Weighted cluster bounds for the attractive Hubbard model on the pyrochlore lattice at n = 1

Spin-½ electrons move on an infinite three-dimensional lattice with sites A, B, C and D in each cell. Each cell's bonds, with the far end's cell offset in brackets, are A–B, A–C, A–D, B–C, B–D, C–D, B–A(1,0,0), C–A(0,1,0), D–A(0,0,1), B–D(1,0,−1), B–C(1,−1,0), C–D(0,1,−1). Each site has six bonds.

  H = −Σ_bonds t T_ij + Σ_sites U d_i,

with T_ij = Σ_σ (c†_iσ c_jσ + h.c.), n_i = n_i↑ + n_i↓ and d_i = n_i↑ n_i↓. Here t = 1 and U = −6. There is n = 1 electron per site, and e is the ground-state energy per site. How well do clusters of 2 to 9 sites, and stars, bound e from below?

Bounds are rounded outwards (lower ones down, upper ones up), and levels are rounded down unless marked “about”. Unless stated otherwise, gaps and percentages come from the printed numbers.

Single bonds. Sharing each site's terms equally among its bonds writes H as a sum of two-site operators h.
  12 per cell: h = −T_12 − (d_1 + d_2). Its covalent and even ionic singlets form [[0, −2], [−2, −1]]. With N = 0 to 4 electrons the lowest levels are 0, −1, −0.5 − 0.5√17 ≥ −2.5616, −2 and −2.
A bond holds N = 2 on average, and that level lies on the levels' lower convex hull, so e ≥ 3 × [−2.5616] = −7.6848.

Stars. Give each site its own terms, with μ = −3, and half of each of its bonds. Its neighbours then enter through a single orbital 2, with hopping ½√(Σt²).
  Σt² = 6 × 1², so h = −√1.5 T_12 − 6 d_1 + 3 n_1, with lowest levels 0, 1.5 − 0.5√15 ≥ −0.4365, 1.5 − 0.5√33 ≥ −1.3723, 1.5 − 0.5√15 ≥ −0.4365 and 0 for N = 0 to 4.
So e ≥ [4 × (−1.3723) − 3 × 4]/4 = −4.3723.

Upper bounds come from trial states. Uncorrelated sites, filled at random so as to minimize just the on-site terms, have energy −3. A BCS state (on-site pair amplitudes up to 0.38) gives e ≤ −3.8489. Separate rods holding 17/24 of the bonds, in matrix-product states of bond dimension 50, give e ≤ −3.6511. A gap is the distance from a lower bound to −3.8489, relative to the energy −3 + 3.8489 = 0.8489 gained over the uncorrelated sites.

Anderson's clusters. Averaging a ground state over the lattice's symmetries keeps its energy and gives equivalent terms equal means. All sites are equivalent. So if a cluster operator h has the same total coefficient, for each type of term, as one cell of H − μ Σ n_i, then 4e − 4μ = ⟨h⟩, which is at least the lowest level λ of h over all sectors of particle number and Sᶻ. Each bound has its own best μ, and a cluster's means refer to a mixture of the lowest states of h with the right density. The table gives the lower bound on e when each total is shared equally, and when the shares are optimized. Sites are named by position, so B100 is site B of cell (1,0,0).
row | sites | shape | bonds | largest sector | equal weights | optimized | gap | seconds
(a) | A000 B000 C000 | triangle | 3 | 9 | −5.1463 | −5.1463 | 153% | <0.1
(b) | A000 B000 C000 D000 | complete graph | 6 | 36 | −4.3861 | −4.3861 | 63% | <0.1
(c) | A000 B000 C000 D000 A001 | four triangles, one dangling site | 7 | 100 | −4.7023 | −4.3317 | 57% | 0.1
(d) | A001 B001 C001 D001 D010 A011 | five triangles | 9 | 400 | −4.5756 | −4.2879 | 52% | 0.3
(e) | A011 B011 C011 D011 C101 D110 A111 | eight triangles | 12 | 1225 | −4.3316 | −4.1975 | 41% | 0.8
(f) | A011 B011 C011 D011 A012 C101 D110 A111 | eight triangles, one dangling site | 13 | 4900 | −4.5045 | −4.1877 | 40% | 6
(g) | A011 B011 C011 D011 D020 A021 C101 D110 A111 | nine triangles | 15 | 15876 | −4.4511 | −4.1740 | 38% | 39
With equal weights (c), (d), (f) and (g) each lose to some smaller cluster. Optimized, (d) with 6 sites beats every equal-weight row.

Number the sites as listed, from 1. Row (c) has bonds 12 13 14 23 24 34 45. Its optimized weights, at μ = −1.8, round to
  h = −4.69(T_12 + T_13 + T_23)/3 − 6.66(T_14 + T_24 + T_34)/3 − 0.65 T_45 − 10.68(d_1 + d_2 + d_3)/3 − 13.5 d_4 + 0.18 d_5 + 1.88(n_1 + n_2 + n_3)/3 + 5.38 n_4 − 0.06 n_5.
With 0, 1, 2, … electrons the lowest levels are about 0.00, −4.08, −9.90, −10.03, −10.124, −10.128, −10.129, −10.04, −10.00, −9.79, −9.60. The proved minimum gives e ≥ [−10.1294 − 1.8 × 4]/4 ≥ −4.3324. A separate certificate, not shown, has less rounded coefficients, and its own minimum over all particle numbers gives −4.3317.

Row (d) has bonds 12 13 14 23 24 34 35 36 56. Its optimized weights, at μ = −1.88, round to
  h = −4.21(T_12 + T_14 + T_24)/3 − 6.52(T_13 + T_23 + T_34)/3 − 1.26(T_35 + T_36)/2 − 0.01 T_56 − 9.03(d_1 + d_2 + d_4)/3 − 14.97 d_3 + 1.36(n_1 + n_2 + n_4)/3 + 6.16 n_3.
The levels are about 0.00, −3.81, −9.24, −9.39, −9.642, −9.632, −9.637, −9.627, −9.617, −9.50, −9.49, −9.08, −8.96. The proved minimum gives e ≥ [−9.6416 − 1.88 × 4]/4 = −4.2904. A separate certificate with less rounded coefficients gives −4.2879.

Row (f) has bonds 12 13 14 23 24 26 27 28 34 45 67 68 78. In its certificate, at μ = −1.91, h is the sum over rows of the coefficient times the average of the operators.
operators | equal share | mean at equal shares (uncertified) | optimized coefficient, rounded
T_ij, total −12:
  T_12, T_23 | 2/13 | 0.78 | −2.76
  T_13 | 1/13 | 1.02 | −0.72
  T_14, T_34 | 2/13 | 0.85 | −1.72
  T_24 | 1/13 | 0.65 | −1.57
  T_26, T_27, T_28 | 3/13 | 0.62 | −3.54
  T_45 | 1/13 | 0.99 | −0.17
  T_67, T_68, T_78 | 3/13 | 0.54 | −1.52
d_i, total −24:
  d_1, d_3 | 1/4 | 0.22 | −2.8
  d_2 | 1/8 | 0.14 | −15.64
  d_4 | 1/8 | 0.17 | −3.31
  d_5 | 1/8 | 0.82 | 0.06
  d_6, d_7, d_8 | 3/8 | 0.51 | −2.31
n_i, total 7.64:
  n_1, n_3 | 1/4 | 0.72 | 0.26
  n_2 | 1/8 | 0.60 | 6.49
  n_4 | 1/8 | 0.64 | 1.03
  n_5 | 1/8 | 1.77 | −0.03
  n_6, n_7, n_8 | 3/8 | 1.18 | −0.11
The levels are about 0.00, −2.34, −6.27, −7.52, −9.02, −9.074, −9.094, −9.109, −9.111, −9.111, −9.102, −9.086, −9.066, −9.01, −8.97, −8.77, −8.72. The proved minimum gives e ≥ [−9.1115 − 1.91 × 4]/4 ≥ −4.1879. A separate certificate with less rounded coefficients gives −4.1877. Equal weights let ⟨n_5⟩ exceed ⟨n_2⟩ by 1.17, and the optimum brings both to about 1.00.

Reweighting (f) gains 0.3168, or 48% of its gap at equal weights. By the unrounded bounds of separate runs, reweighting only d_i gives 35% of that gain, only n_i gives 35% and only T_ij gives 5%. Reweighting all but d_i gives 53%, all but n_i gives 66% and all but T_ij gives 48%.

The gap 0.3388 of (f) splits among the terms of H by the difference of their uncertified means:
term | coefficient per site | mean in the bound | in the best trial state | part of the gap
T_ij | −3 | 0.5962 | 0.4904 | 0.317
d_i | −6 | 0.3999 | 0.3963 | 0.022

Result: −4.1740 ≤ e ≤ −3.8489, a gap of 38%. The lower bound comes from row (g), by a separate certificate that is not shown.